Building the Kantorovich potential of four atoms on 10 sites of a triangular lattice

A finite lattice model has four atoms, at most one per site. Along two unit vectors at 60°, the sites are A (2,0), B (3,0), C (2,1), D (3,1), E (0,2), F (2,2), G (3,2), H (0,3), J (1,3), K (2,3):

    A B
     C D
  E   F G
   H J K

The soft-core pair energy 200/(1 + r⁶/27) is rounded to w = 193, 100, 59, 15, 7 at squared distances r² = 1, 3, 4, 7, 9. The mean occupations are ρ = A 0.1, B 0.2, C 0.3, D 0.3, E 0.4, F 0.4, G 0.8, H 0.7, J 0.4, K 0.4. A plan is a mixture of configurations (lists of occupied sites) with these means, and V is the least mean repulsion of any plan. No quantum state with these occupations has less.

The pair energies are
    B   C   D   E   F   G   H   J   K
A 193 193 100  59  59  15  15  15   7
B     193 193  15 100  59   7  15  15
C         193 100 193 100  59 100  59
D              15 193 193  15  59 100
E                  59   7 193 100  15
F                     193 100 193 193
G                          15 100 193
H                             193  59
J                                 193

Given any potential u on the sites, call a configuration's repulsion minus its sum of u its net energy. If c is the lowest of the 210 net energies, averaging gives V ≥ c + Σ u_i ρ_i. Start from the Hartree potential Σ_{j≠i} w_ij ρ_j, rounded: u = A 205, B 245, C 418, D 418, E 254, F 544, G 309, H 255, J 462, K 408. The lowest is DEJK, with c = 482 − 418 − 254 − 462 − 408 = −1060, so V ≥ −1060 + 1413.2 = 353.2.

If every lowest configuration has at most k atoms in a set S, but ρ(S) > k, raising u on S by δ gains δ(ρ(S) − k), until a fuller configuration ties. Each step scans many sets for an S with a large gain. It lists the configurations that are lowest, then one that ties with them soonest and its present net energy.
1. S = EGH has ρ = 1.9 but gets 1 from DEJK. BEGJ has 2 there, at 296 − 245 − 254 − 309 − 462 = −974, so δ = 86. Now u = (205, 245, 418, 418, 340, 544, 395, 341, 462, 408), c = −1146, V ≥ 430.6.
2. S = FGHJK has ρ = 2.7 but gets 2 from BEGJ, DEJK. EFGJ has 3 there, at 652 − 340 − 544 − 395 − 462 = −1089, so δ = 57. Now u = (205, 245, 418, 418, 340, 601, 452, 398, 519, 465), c = −1260, V ≥ 470.5.
3. S = BCDH has ρ = 1.5 but gets at most 1 from BEGJ, DEJK, EFGJ. CGHK has 2 there, at 485 − 418 − 452 − 398 − 465 = −1248, so δ = 12. Now u = (205, 257, 430, 430, 340, 601, 452, 410, 519, 465), c = −1272, V ≥ 476.5.
4. S = BDH has ρ = 1.2 but gets 1 from BEGJ, CGHK, DEJK. BFHK has 2 there, at 474 − 257 − 601 − 410 − 465 = −1259, so δ = 13. Now u = (205, 270, 430, 443, 340, 601, 452, 423, 519, 465), c = −1285, V ≥ 479.1.
5. S = EFGHJK has ρ = 3.1 but gets 3 from BEGJ, BFHK, CGHK, DEJK. EFGJ has 4 there, at 652 − 340 − 601 − 452 − 519 = −1260, so δ = 25. Now u = (205, 270, 430, 443, 365, 626, 477, 448, 544, 490), c = −1360, V ≥ 481.6.
6. S = EH has ρ = 1.1 but gets 1 from BEGJ, BFHK, CGHK, DEJK, EFGJ. DEHK has 2 there, at 397 − 443 − 365 − 448 − 490 = −1349, so δ = 11. Now u = (205, 270, 430, 443, 376, 626, 477, 459, 544, 490), c = −1371, V ≥ 482.7.
7. S = HJ has ρ = 1.1 but gets 1 from BEGJ, BFHK, CGHK, DEHK, DEJK, EFGH, EFGJ. BGHJ has 2 there, at 389 − 270 − 477 − 459 − 544 = −1361, so δ = 10. Now u = (205, 270, 430, 443, 376, 626, 477, 469, 554, 490), c = −1381, V ≥ 483.7.
8. S = DG has ρ = 1.1 but gets at most 1 from BEGJ, BFHK, BGHJ, CGHK, DEHK, DEJK, EFGH, EFGJ. DEGJ has 2 there, at 474 − 443 − 376 − 477 − 554 = −1376, so δ = 5. Now u = (205, 270, 430, 448, 376, 626, 482, 469, 554, 490), c = −1386, V ≥ 484.2.
9. S = BDFGK has ρ = 2.1 but gets 2 from BEGJ, BGHJ, CGHK, DEGJ, DEHK, DEJK, EFGH, EFGJ. BFHK has 3 there, at 474 − 270 − 626 − 469 − 490 = −1381, so δ = 5. Now u = (205, 275, 430, 453, 376, 631, 487, 469, 554, 495), c = −1396, V ≥ 484.7.
10. S = ACDFHJ has ρ = 2.2 but gets at most 2 from BEGJ, BFHK, BGHJ, CGHK, DEGJ, DEHK, DEJK, EFGH, EFGJ. AFGH has 3 there, at 397 − 205 − 631 − 487 − 469 = −1395, so δ = 1. Now u = (206, 275, 431, 454, 376, 632, 487, 470, 555, 495), c = −1398, V ≥ 484.9.

The lowest configurations can now be mixed into ρ, and such a plan attains the bound:
probability | configuration | repulsion | sum of u
0.3 | CGHK | 100 + 59 + 59 + 15 + 193 + 59 = 485 | 1883
0.2 | DEGJ | 15 + 193 + 59 + 7 + 100 + 100 = 474 | 1872
0.1 | AFGH | 59 + 15 + 15 + 193 + 100 + 15 = 397 | 1795
0.1 | BFHK | 100 + 7 + 15 + 100 + 193 + 59 = 474 | 1872
0.1 | BGHJ | 59 + 7 + 15 + 15 + 100 + 193 = 389 | 1787
0.1 | DEFJ | 15 + 193 + 59 + 59 + 100 + 193 = 619 | 2017
0.1 | EFGH | 59 + 7 + 193 + 193 + 100 + 15 = 567 | 1965
Hence V = 0.3·485 + 0.2·474 + 0.1·397 + 0.1·474 + 0.1·389 + 0.1·619 + 0.1·567 = 484.9, which is 221.53 below the mean field, Σ_{i<j} w_ij ρ_i ρ_j = 706.43. Relative to that 221.53, the gap was 59% initially, 6.5% after step 2, 1.5% after step 5, 0.32% after step 8 and 0.090% after step 9.